Binary alloy on the hcp lattice, with V₁, V₁′, V₄ and W

The infinite hcp lattice consists of the integer points (x, y, z) with x − y ≡ 0 mod 3 for even z and x − y ≡ 1 mod 3 for odd z, with metric R² = x² + xy + y² + 2z². Each site has an occupation n = 0 or 1, and H = Σ V nᵢnⱼ + Σ W nᵢnⱼnₖ, counting each pair once, with couplings labelled by symmetry class. A solute atom has n = 1, and a host atom n = 0. W acts on every image of the equilateral triangle (0,0,0), (1,1,0), (−1,2,0) (1 per site).

class | R² | example | pairs per site
1 | 3 | (0,0,0) to (1,1,0), Δz = 0 | 3
1′ | 3 | (0,0,0) to (1,0,1), Δz = ±1 | 3
4 | 9 | (0,0,0) to (2,1,1), Δz = ±1 | 6

Bound the least energy per site E₀ at each concentration θ from 0 to 1, for (V₁, V₁′, V₄, W) = (8, 7, 5, −4) and (6, 6, −4, −3).

With spatial averages θ = ⟨n⟩, P = ⟨nᵢnⱼ⟩ and T = ⟨nᵢnⱼnₖ⟩, the energy per site is E = 3V₁P₁ + 3V₁′P₁′ + 6V₄P₄ + WT. An inequality that holds in every state of a small cluster can be averaged over all the cluster's symmetry images. That makes it a linear constraint on these moments in any configuration, periodic or not. Below, a, b, c, … are the values on a cluster's sites, in order, and brackets give the classes of their pairs. Coexisting domains of two structures attain the chord between their points (θ, E). Kanamori's method proves a chord to be E₀ by writing E minus the chord as a sum of nonnegative terms.

For (8, 7, 5, −4), E = 24P₁ + 21P₁′ + 30P₄ − 4T. A search of periodic cells suggests these structures, with moments (θ, P₁, P₁′, P₄, T):
I: the pure host; (0, 0, 0, 0, 0); E = 0
II: solute atoms only at (0,0,0), (0,2,1), with periods (0,0,2), (2,2,0), (−2,4,0) (8-site cell, D0₁₉ order); (1/4, 0, 0, 0, 0); E = 0
III: solute atoms only where z ≡ 1 mod 2 (2-site cell, space group P-6m2); (1/2, 1/2, 0, 0, 1/2); E = 10
IV: host atoms only where 2x + 3z ≡ 1, 3 mod 6 (6-site cell, space group P-62m); (2/3, 1/2, 1/3, 1/3, 1/2); E = 27
V: host atoms only at (0,0,0), (0,2,1), with periods (0,0,2), (2,2,0), (−2,4,0) (8-site cell, D0₁₉ order); (3/4, 1/2, 1/2, 1/2, 1/4); E = 73/2
VI: the pure solute; (1, 1, 1, 1, 1); E = 71

On the equilateral triangle a (0,0,0), b (1,1,0), c (−1,2,0) [all pairs in class 1; abc in T], ⟨ab(1−c) + ac(1−b) + bc(1−a)⟩ = 3P₁ − 3T, so L₁ = P₁ − T ≥ 0.
Chord I–II is exact, as E = 4L₁ + 20P₁ + 21P₁′ + 30P₄ ≥ 0.
On the 9-site cluster a (0,0,0), b (3,0,0), c (−1,2,0), d (2,2,0), e (0,3,0), f (1,0,1), g (2,1,1), k (0,2,1), l (1,3,1), add these lines, whose means follow the arrows:
  a − f − 2(b + c + d + e + g + k) − 4l → −16θ
  2(de + gl + kl) + ac + bd + gk → 9P₁
  2(dl + el) + bg + ck + ek → 7P₁′
  2(bk + bl + cg + cl) + ag + df + ef → 11P₄
  dk − ak → 0, in a further class 2, with R² = 6
  be + fl − (ab + ae) → 0, in a further class 4′, with R² = 9
  bc − ad → 0, in a further class 6, with R² = 12
  −gkl → −T
Over 2⁹ states the least sum is −4, so L₂ = 4 − 16θ + 9P₁ + 7P₁′ + 11P₄ − T ≥ 0.
Chord II–III is exact, as E − (40θ − 10) = (3/2)L₁ + (5/2)L₂ + (7/2)P₁′ + (5/2)P₄ ≥ 0.
On (0,0,0), (2,1,1) [in class 4], L₃ = ⟨(1−a)(1−b)⟩ = 1 − 2θ + P₄ ≥ 0.
On the tetrahedron a (0,0,0), b (1,1,0), c (−1,2,0), d (0,−1,1) [bc in class 1; ad in 1′; bd, cd in 4; abc in T], L₄ = ⟨a(1−c)(1−d) + a(1−b)(1−d) + bcd(1−a) + (1−a)(1−b)(1−c)(1−d)⟩ = 1 − 2θ + P₁ − P₁′ + 2P₄ − T ≥ 0.
On a (2,−1,0), b (0,0,0), c (1,1,0), d (−1,2,0), e (0,3,0), f (1,0,1), g (−1,1,1), k (2,1,1), l (0,2,1), add:
  −3(c + k) − 4(a + e) − 8g − 9(b + d + f + l) → −58θ
  3(bd + fl) + 2(fg + gl) + ab + bc + cd + de → 14P₁
  2(bf + bg + dg + dl) + af + cf + ck + cl + el → 13P₁′
  3(al + bk + dk + ef) + 2(ag + eg) → 16P₄
  2(bl + df) − 2(ak + ek) → 0, in class 2
  −(bcd + fgl) → −2T
Over 2⁹ states the least sum is −23, so L₅ = 23 − 58θ + 14P₁ + 13P₁′ + 16P₄ − 2T ≥ 0.
Chord III–IV is exact, as E − (102θ − 41) = 2L₃ + (2/3)L₄ + (5/3)L₅ ≥ 0.
On (0,0,0), (1,0,1) [in class 1′], L₆ = ⟨(1−a)(1−b)⟩ = 1 − 2θ + P₁′ ≥ 0.
On the sites of L₁, L₇ = ⟨(1−a)(1−b)(1−c)⟩ = 1 − 3θ + 3P₁ − T ≥ 0.
On the rhombus a (0,0,0), b (1,1,0), c (0,−1,1), d (1,0,1) [ab, cd in 1; ac, ad, bd in 1′; bc in 4], the integer N = a+b+c+d has ⟨N⟩ = 4θ and ⟨N²⟩ = 4θ + 4P₁ + 6P₁′ + 2P₄, so (N−2)(N−3) ≥ 0 gives L₈ = 3 − 8θ + 2P₁ + 3P₁′ + P₄ ≥ 0.
Chord IV–V is exact, as E − (114θ − 49) = 24L₃ + 3L₆ + 4L₇ + 6L₈ ≥ 0.
On (0,0,0), (1,1,0) [in class 1], L₉ = ⟨(1−a)(1−b)⟩ = 1 − 2θ + P₁ ≥ 0.
Chord V–VI is exact, as E − (138θ − 67) = 30L₃ + 21L₆ + 4L₇ + 12L₉ ≥ 0.

The formation energies E − 71θ are −71/4 (II), −51/2 (III), −61/3 (IV) and −67/4 (V). A linear program at fixed θ also bounds E₀, starting from the range that the one-site moment leaves each term alone (Fréchet's inequalities). The table gives its bound at the θ of II, III, IV and V as larger clusters are admitted, and the worst gap there, relative to the 33/4 by which III beats a random arrangement with the same θ, which has E = 73/4.

θ | 1/4 | 1/2 | 2/3 | 3/4 | gap
each term alone (Fréchet) | −1 | −2 | 67/3 | 69/2 | 145%
plus L on ≤ 3 sites | 0 | 4 | 25 | 73/2 | 73%
plus L on ≤ 4 sites | 0 | 9 | 27 | 73/2 | 12%
plus L on ≤ 9 sites | 0 | 10 | 27 | 73/2 | 0

For (6, 6, −4, −3), E = 18P₁ + 18P₁′ − 24P₄ − 3T. The candidates are:
I: θ = 0, E = 0
VII: solute atoms only where 4x − y ≡ 0, 7 mod 18 (12-site cell, space group P2₁/m); (1/6, 0, 0, 1/12, 0); E = −2
VIII: solute atoms only where x − y ≡ 0, 4 mod 9 (6-site cell, space group Cmcm); (1/3, 1/9, 0, 2/9, 0); E = −10/3
IX: solute atoms only where 2x − 4y + 7z ≡ 0, 1, 2, 5, 7, 8, 12 mod 14 (14-site cell, space group P-6); (1/2, 3/14, 1/7, 5/14, 1/14); E = −33/14
X: host atoms only where x − y ≡ 0, 4 mod 9 (6-site cell, space group Cmcm); (2/3, 4/9, 1/3, 5/9, 1/3); E = −1/3
VI: θ = 1, E = 9

On (0,0,0), (−1,2,0), (2,1,1) [ab in 1; ac, bc in 4], (a+b−c)(a+b−c−1) ≥ 0 gives L₁₀ = θ + P₁ − 2P₄ ≥ 0.
Chord I–VII is exact, as E + 12θ = 3L₁ + 12L₁₀ + 3P₁ + 18P₁′ ≥ 0.
On the sites of L₄, L₁₁ = ⟨ad(1−c) + ad(1−b) + bc(1−a)(1−d) + d(1−a)(1−b)(1−c)⟩ = θ + P₁ + P₁′ − 2P₄ − T ≥ 0.
On a (0,0,0), b (1,1,0), c (−1,2,0), d (0,3,0), e (1,0,1), f (−1,1,1), g (2,1,1), k (0,2,1), add:
  6(d + g) − 2(a + b + c + e + f + k) → 0
  8(ac + ef) + 3(cd + eg) + 2(ab + bc + ek + fk) → 30P₁
  8af + 5(ae + cf) + 2(be + bk + ck) → 24P₁′
  −6(ag + cg + de + df) → −24P₄
  2(ak + bf + ce) − 6dg → 0, in class 2
  −2(abc + efk) → −4T
Over 2⁸ states the least sum is −2, so L₁₂ = 1 + 15P₁ + 12P₁′ − 12P₄ − 2T ≥ 0.
Chord VII–VIII is exact, as E − (−8θ − 2/3) = (19/3)L₁₀ + (5/3)L₁₁ + (2/3)L₁₂ + (25/3)P₁′ ≥ 0.
On the sites of L₁₂, add:
  2g + d − 2e − 3c − 4(a + b + f + k) → −18θ
  3(cd + eg) + 2(ab + ac + ef + fk) + bc − bd − 2gk → 12P₁
  4ck + 3be + 2(ae + af + bk + cf + dk) + bg → 18P₁′
  −3(cg + de) → −6P₄
  2(ak + bf) − ce − 3dg → 0, in class 2
Over 2⁸ states the least sum is −6, so L₁₃ = 1 − 3θ + 2P₁ + 3P₁′ − P₄ ≥ 0.
On a (0,0,0), b (3,0,0), c (1,1,0), d (−1,2,0), e (2,2,0), f (0,3,0), g (1,0,1), k (2,1,1), l (0,2,1), m (1,3,1), add:
  2g + d − (e + f + l) → 0
  2ef + ad + df + km − (cd + cf + gl) → 2P₁
  ag + cg + ck + dl + ek + em + fl + fm → 8P₁′
  −(ak + bm) − 2(dk + dm + eg + fg) → −10P₄
  el − dg → 0, in class 2
  bd − ae → 0, in class 6
Over 2¹⁰ states the least sum is −2, so L₁₄ = 1 + P₁ + 4P₁′ − 5P₄ ≥ 0.
On a (1,−2,0), b (2,−1,0), c (0,0,0), d (3,0,0), e (1,1,0), f (−1,2,0), g (2,2,0), k (0,3,0), l (2,−2,1), m (0,−1,1), o (3,−1,1), p (1,0,1), r (−1,1,1), s (2,1,1), t (0,2,1), u (1,3,1), add:
  −(b + c + g + k + l + m + s + t) − 2(a + u) → −12θ
  4(gk + lm) + 3(bd + cf + os + rt) + 2(ab + ac + su + tu) + bc + de + ef + op + pr + st → 34P₁
  4ep + 2(al + am + bo + bp + cp + cr + do + ds + es + et + fr + ft + gu + ku) + bl + cm + gs + kt → 36P₁′
  −(dl + fm + go + kr) − 2(ao + ar + du + fu) − 3(br + co + dt + el + em + fs + gp + kp) − 4(bt + cs) → −44P₄
  −(abc + bde + cef + ops + prt + stu) − 2(egk + lmp) → −10T
Over 2¹⁶ states the least sum is −10, so L₁₅ = 5 − 6θ + 17P₁ + 18P₁′ − 22P₄ − 5T ≥ 0.
Chord VIII–IX is exact, as E − ((41/7)θ − 37/7) = (25/7)L₁₀ + (68/35)L₁₃ + (12/35)L₁₄ + (3/5)L₁₅ ≥ 0.
On the regular octahedron a (0,0,0), b (1,1,0), c (−1,2,0), d (1,0,1), e (−1,1,1), f (0,2,1), add:
  −2(a + b + c + d + e + f) → −12θ
  ab + ac + bc + de + df + ef → 6P₁
  ad + ae + bd + bf + ce + cf → 6P₁′
  −(abc + def) → −2T
Over 2⁶ states the least sum is −4, so L₁₆ = 2 − 6θ + 3P₁ + 3P₁′ − T ≥ 0.
On the sites of L₁₂, add:
  4g + 3d − 3(b + k) − 4e − 5(a + c + f) → −18θ
  4(ac + ef) + cd + eg − (bd + ek) − 2gk → 6P₁
  4af + 3(ae + cf + ck + dk) + 2(be + bg) + bk → 21P₁′
  −3(ag + cg + de + df) → −12P₄
  ak + bf + ce − 3dg → 0, in class 2
Over 2⁸ states the least sum is −9, so L₁₇ = 3 − 6θ + 2P₁ + 7P₁′ − 4P₄ ≥ 0.
Chord IX–X is exact, as E − ((85/7)θ − 59/7) = (47/7)L₁₀ + 2L₁₄ + 3L₁₆ + (1/7)L₁₇ ≥ 0.
Chord X–VI is exact, as E − (28θ − 19) = 17L₆ + 2L₇ + 11L₁₀ + L₁₁ ≥ 0.
The formation energies E − 9θ are −7/2 (VII), −19/3 (VIII), −48/7 (IX) and −19/3 (X). At θ = 1/2 the linear program's bound, with Fréchet's inequalities always kept, drops from −33/14 to −17/6 without L₁₀. No other single L matters there.

The searches whose results were kept took 4 s.